Choosing moments to bound the energy of a C₁₂H₁₂ non-Kekulé diradical with one hexagon in the Pariser–Parr–Pople model

The molecule is C₁₂H₁₂, with the SMILES [CH2]C(=C)c1ccc(C=C)c([CH2])c1. Its 12 carbons, numbered in that order, have one π orbital each, and the 12 bonds are 1–2–3, 4–5–6–7–8–9, 10–11, 2–4, 4–12, 7–10 and 10–12. The Hamiltonian is H = −t Σ hᵢⱼ + U Σ nᵢ↑nᵢ↓ + Σ Vᵢⱼ(nᵢ − 1)(nⱼ − 1), where hᵢⱼ = Σσ (c†ᵢσ cⱼσ + h.c.) hops along a bond. Here t = 2.4 eV and U = 11.26 eV. The geometry is idealized as flat, with bonds of 1.4 Å, regular rings, radial bonds from the rings and 120° angles in the chains; 1–2–4–5 and 10–7–8–9 are trans. The last sum has each pair of atoms once. At r Å apart, Vᵢⱼ is Ohno's form U/√(1 + (Ur/14.4)²) rounded to 0.01 eV, which at the shortest distances gives 7.59 eV at 1.40 Å, 5.25 eV at 2.425 Å and 4.68 eV at 2.80 Å.

E₀ is the lowest energy of this finite lattice model with 12 π electrons. Which of 10 families of constraints raise a lower bound on it most?

Bounds are rounded outwards (lower ones down, upper ones up), and in the table of candidates, shares between 1.5% and 2% are rounded down. Unless stated otherwise, gaps and percentages come from the printed numbers.

The Hückel levels are ±5.539, ±4.393, ±3.035, ±2.726, ±1.582 and 0 (twice) eV, so 12 free electrons leave an open shell, with two in the two orbitals at 0 eV, at a total of −34.55 eV. With the interaction, the best determinant found, which breaks spin symmetry with |n↑ − n↓| up to 0.73, gives E₀ ≤ −23.430 eV, and a Lanczos vector of spin 0 over 853,776 determinants gives E₀ ≤ −24.823 eV. Their difference, 1.393 eV, serves as the correlation energy.

A ground state makes the matrix ⟨A†B⟩ positive semidefinite for A, B in any list of operators, and has ⟨A†(Σnᵢ − 12)⟩ = 0, so the least ⟨H⟩ under these conditions is a lower bound. The first list has 1, cᵢσ, nᵢ, nᵢ↑nᵢ↓, cᵢ↑cᵢ↓, the spins Sᵢ and their adjoints. Averaging over spin rotations and particle–hole conjugation leaves 312 unknown moments, and the bound is −34.550 eV, which up to rounding is no better than dropping the interaction. No state has the optimal moments found. They make atom 2 empty, single and double with probabilities p₀ = 0.000, p₁ = 1.000 and p₂ = 0.000, for which Cauchy–Schwarz limits √(⟨h₁₂⟩² + ⟨h₂₃⟩² + ⟨h₂₄⟩²) to √(8p₁)(√p₀ + √p₂) = 0.00, yet they have √(1.321² + 1.321² + 0.704²) = 2.00.

At atom 2 the equations of motion are
  [c₂↑, H] = −2.4c₁↑ − 2.4c₃↑ − 2.4c₄↑ + 11.26n₂↓c₂↑ + φc₂↑,
  [n₂↓c₂↑, H] = 11.26n₂↓c₂↑ + φn₂↓c₂↑ − 2.4(n₂↓c₁↑ − S⁻₂c₁↓ + c†₁↓c₂↑c₂↓) − 2.4(n₂↓c₃↑ − S⁻₂c₃↓ + c†₃↓c₂↑c₂↓) − 2.4(n₂↓c₄↑ − S⁻₂c₄↓ + c†₄↓c₂↑c₂↓),
where φ = 7.59(n₁ − 1) + 7.59(n₃ − 1) + 7.59(n₄ − 1) + 5.25(n₅ − 1) + … is the potential of the other atoms.
They suggest some of these 10 candidates, each taken together with adjoints, spin-rotated images and i ↔ j:
- Hubbard operators: nᵢ↓cᵢ↑ on the 12 atoms
- singlet pairs: cᵢ↑cⱼ↓ − cᵢ↓cⱼ↑ on the 12 bonds
- triplet pairs: cᵢ↑cⱼ↑ on the 12 bonds
- spin-dressed electrons: Sᶻᵢcⱼ↑ + S⁻ᵢcⱼ↓ on the 12 bonds
- charge-dressed electrons: nᵢcⱼ↑ on the 12 bonds
- spin twists: Sᵢ×Sⱼ on the 12 bonds
- distant charge dressings: nᵢcₖ↑ on the 16 pairs i, k two bonds apart
- distant pairs: cᵢσ cₖσ′ on the 16 pairs i, k two bonds apart
- two-site density matrices: ρ ⪰ 0 on the 12 bonds
- stationarity conditions: ⟨[H, A†B]⟩ = 0, true of any eigenstate, for A and B of the form cᵢ↑ or nᵢ↓cᵢ↑

Each round tries every candidate left. The table gives the share of the remaining gap that it closes, and the best is kept. A row ends when its family is kept. Nothing tried in round 5 reaches 2%, so we stop there. Figures for sets whose bounds aren't printed use unrounded values.

candidate | round 1 | round 2 | round 3 | round 4 | round 5
Hubbard operators | 47%
singlet pairs | 27% | 0% | 0% | 0% | 0%
triplet pairs | 0% | 0% | 0% | 0% | 0%
spin-dressed electrons | 0% | 13% | 27% | 35%
charge-dressed electrons | 41% | 49%
spin twists | 0% | 0% | 0% | 0% | 0%
distant charge dressings | 0% | 36% | 39%
distant pairs | 0% | 0% | 0% | 0% | 1%
two-site density matrices | 23% | 10% | 1.7% | 0.1% | <0.1%
stationarity conditions | 0% | 0% | 0% | <0.1% | 0.1%

round | added | moments | largest block | seconds for the kept set | E₀ ≥ | gap/correlation energy
1 | Hubbard operators | 408 | 24 | 0.05 | −29.948 | 368%
2 | charge-dressed electrons | 764 | 48 | 0.2 | −27.420 | 186%
3 | distant charge dressings | 1566 | 80 | 1.3 | −26.414 | 114%
4 | spin-dressed electrons | 2366 | 104 | 2.8 | −25.865 | 75%

The distant charge dressings work together with the Hubbard operators: they raise the bound by under 0.001 eV in round 1, but by 1.839 eV in round 2. Once the Hubbard operators are in, the gain from singlet pairs falls from 2.608 eV to under 0.001 eV. Leaving one family out of the final set multiplies its gap by 2.4 (Hubbard operators), 2.7 (charge-dressed electrons), 1.81 (distant charge dressings) and 1.53 (spin-dressed electrons).

Here are some uncertified moments of the optima found, beside the trial state's. Spin correlations are left out where the energy needn't fix them yet.

moment | round 1 | round 2 | round 4 | trial state
⟨n₁↑n₁↓⟩ | 0.093 | 0.092 | 0.108 | 0.110
⟨n₂↑n₂↓⟩ | 0.223 | 0.208 | 0.201 | 0.200
⟨n₃↑n₃↓⟩ | 0.090 | 0.090 | 0.107 | 0.110
⟨n₄↑n₄↓⟩ | 0.229 | 0.204 | 0.203 | 0.206
⟨n₅↑n₅↓⟩ | 0.195 | 0.175 | 0.180 | 0.191
⟨h₁₂⟩ | 1.286 | 1.271 | 1.232 | 1.249
⟨h₂₃⟩ | 1.276 | 1.262 | 1.224 | 1.246
⟨h₂₄⟩ | 0.754 | 0.709 | 0.731 | 0.631
⟨h₄₅⟩ | 1.141 | 1.098 | 1.096 | 1.137
⟨h₄,₁₂⟩ | 1.274 | 1.286 | 1.252 | 1.267
⟨S₁·S₂⟩ | – | – | −0.260 | −0.262
⟨S₂·S₃⟩ | – | – | −0.258 | −0.262
⟨S₂·S₄⟩ | – | – | −0.094 | −0.062
⟨S₄·S₅⟩ | – | – | −0.193 | −0.185

The mean occupations per one-electron orbital, each rounded on its own, are:

level | round 1 | round 2 | round 4 | trial state
−5.539 | 1.998 | 1.990 | 1.979 | 1.979
−4.393 | 1.996 | 1.983 | 1.967 | 1.960
−3.035 | 1.982 | 1.966 | 1.943 | 1.930
−2.726 | 1.978 | 1.956 | 1.936 | 1.927
−1.582 | 1.907 | 1.861 | 1.863 | 1.876
0.000 | 1.000 | 1.000 | 1.000 | 1.000
1.582 | 0.093 | 0.139 | 0.137 | 0.124
2.726 | 0.022 | 0.044 | 0.064 | 0.074
3.035 | 0.018 | 0.033 | 0.057 | 0.070
4.393 | 0.004 | 0.017 | 0.033 | 0.041
5.539 | 0.002 | 0.010 | 0.021 | 0.021

With the multipliers checked in interval arithmetic, the families kept give −25.865 ≤ E₀ ≤ −24.823 eV. For the plain Hubbard model on the same graph, in units of t, here is the bracket with the first list and Hubbard operators, and the share of it that one more family closes.

model | Hubbard, U = 1t | Hubbard, U = 2t | Hubbard, U = 4t
E₀ ≤ | −11.830 | −9.714 | −6.695
E₀ ≥ | −12.152 | −10.375 | −7.849
singlet pairs | 0% | 0% | 0%
triplet pairs | 0% | 0% | 0%
spin-dressed electrons | 60% | 58% | 55%
charge-dressed electrons | 14% | 17% | 19%
spin twists | 0% | 0% | 0%
distant charge dressings | 19% | 11% | 5%
distant pairs | 0% | 0% | 0%
two-site density matrices | 0% | 0% | 0%
stationarity conditions | 0% | 0% | 0%